16 repelling beads joined by 32 springs into a circulant graph

Classical beads a to p move in three dimensions. Each of the springs ab, ah, aj, al, bc, bk, bm, cd, cl, cn, de, dm, do, ef, en, ep, fg, fi, fo, gh, gj, gp, hi, hk, ij, ip, jk, kl, lm, mn, no, op has the energy r²/2, and each of the 120 pairs of beads adds 1/r, r being their distance. Springs can cross. Enclose the lowest energy E₀.

Bounds are rounded outwards (lower ones down, upper ones up), the best c down, and energies in other dimensions up. Unless stated otherwise, gaps come from the printed bounds, and shares of the gap are rounded so that they add up.

For any w > 0, 1/r ≥ m(w) − wr²/2 with m = (3/2)w^(1/3), and equality at w = 1/r³. Giving each pair a weight w leaves Σ m(w) plus a quadratic form in the positions, with the matrix Ω = L − L(w), where L is the springs' graph Laplacian and L(w) that of the weights. So Ω ⪰ 0 proves E₀ ≥ Σ m(w).

Equal weights. The degrees are 4, 4, 4, 4, 4, 4, 4, 4, 4, 4, 4, 4, 4, 4, 4, 4, and det(λ − L) = λ(λ − 4)¹⁰(λ − 8)(λ² − 8λ + 8)². Its lowest nonzero root, 1.1716, must cover the eigenvalue 16w of L(w), so w = 0.07322 (rounded down) and E₀ ≥ 75.30.

Paths. There are 32, 40, 32, 16 pairs at graph distances D = 1, 2, 3, 4. Try w = c/D³. By Cauchy–Schwarz a pair's r² is at most D times the sum of r² along a shortest path, so it loads each spring there by c/D², shared equally among such paths. The loads, divided by c, are
ab ah aj al bc bk bm cd cl cn de dm do ef en ep fg fi fo gh gj gp hi hk ij ip jk kl lm mn no op: 1 + (5/2)/4 + 3/9 + 2/16 = 2.0833
Loads up to 1 keep Ω ⪰ 0, so c ≈ 0.4800. The unrounded c gives m ≈ 1.1745, 0.5872, 0.3915, 0.2936 and E₀ ≥ 78.29. Testing Ω directly allows c = 0.5896, for 83.85.

Free weights. E is convex in the Gram matrix of the beads, so its minimum in 15 dimensions is easy to find, and its unrounded distances give the best w, here rounded down.
pairs | D | r | w | m | r in 3D
ab ah aj al bc bk bm cd cl cn de dm do ef en ep fg fi fo gh gj gp hi hk ij ip jk kl lm mn no op | 1 | 1.380 | 0.38 | 1.0865 | 1.22–1.54
ac ag ai am bd bh bj bn ce ck co df dl dp eg ei em fh fj fn gk go hl hp ik io jl jp km ln mo np | 2 | 2.295 | 0.0826 | 0.6533 | 2.25–2.43
ak bl cm dn eo fp gi hj | 2 | 1.012 | 0.963 | 1.4813 | 0.94
ad af an ap be bg bi bo cf ch cj cp dg di dk eh ej el fk fm gl gn hm ho il in jm jo kn kp lo mp | 3 | 2.938 | 0.0394 | 0.5104 | 2.94–3.08
ae ao bf bp cg ci dh dj ek fl gm hn im jn ko lp | 4 | 3.166 | 0.0315 | 0.4737 | 3.18–3.31
Ω has the diagonal 0.966, 0.966, 0.966, 0.966, 0.966, 0.966, 0.966, 0.966, 0.966, 0.966, 0.966, 0.966, 0.966, 0.966, 0.966, 0.966, and exact elimination finds only the positive pivots 0.966, 0.568, 0.393, 0.267, 0.153, 0.05, 0.01, 0.005, 0.004, 0.004, 0.003, 0.003, 0.003, 0.003, 0.002. So E₀ ≥ 91.43. Weights of 14 digits (0.02 s) give 91.45, and with the best of 150 descents in 3D,
91.45 ≤ E₀ ≤ 92.07.

Relative to the upper bound, the gap is 18% with equal weights, 15% with paths, 8.9% with the best c and 0.67% with free weights. The relaxed optimum spans 10 dimensions (numerically), with Σx² = 19.0, 19.0, 0.512, 0.512, 0.512, 0.512, 0.512, 0.512, 0.512, 0.512 along its principal axes. The trial has Σx² = 20.2, 20.2, 3.52. Of the gap, from unrounded values, under 0.1% is the quadratic form Ω, and the tangents lose over 99.9%, led by the rows of ab (77.6%), ak (11.1%) and ac (6.9%). The best energies found in 1D (130.29) and in 2D (94.74) obey the same bound.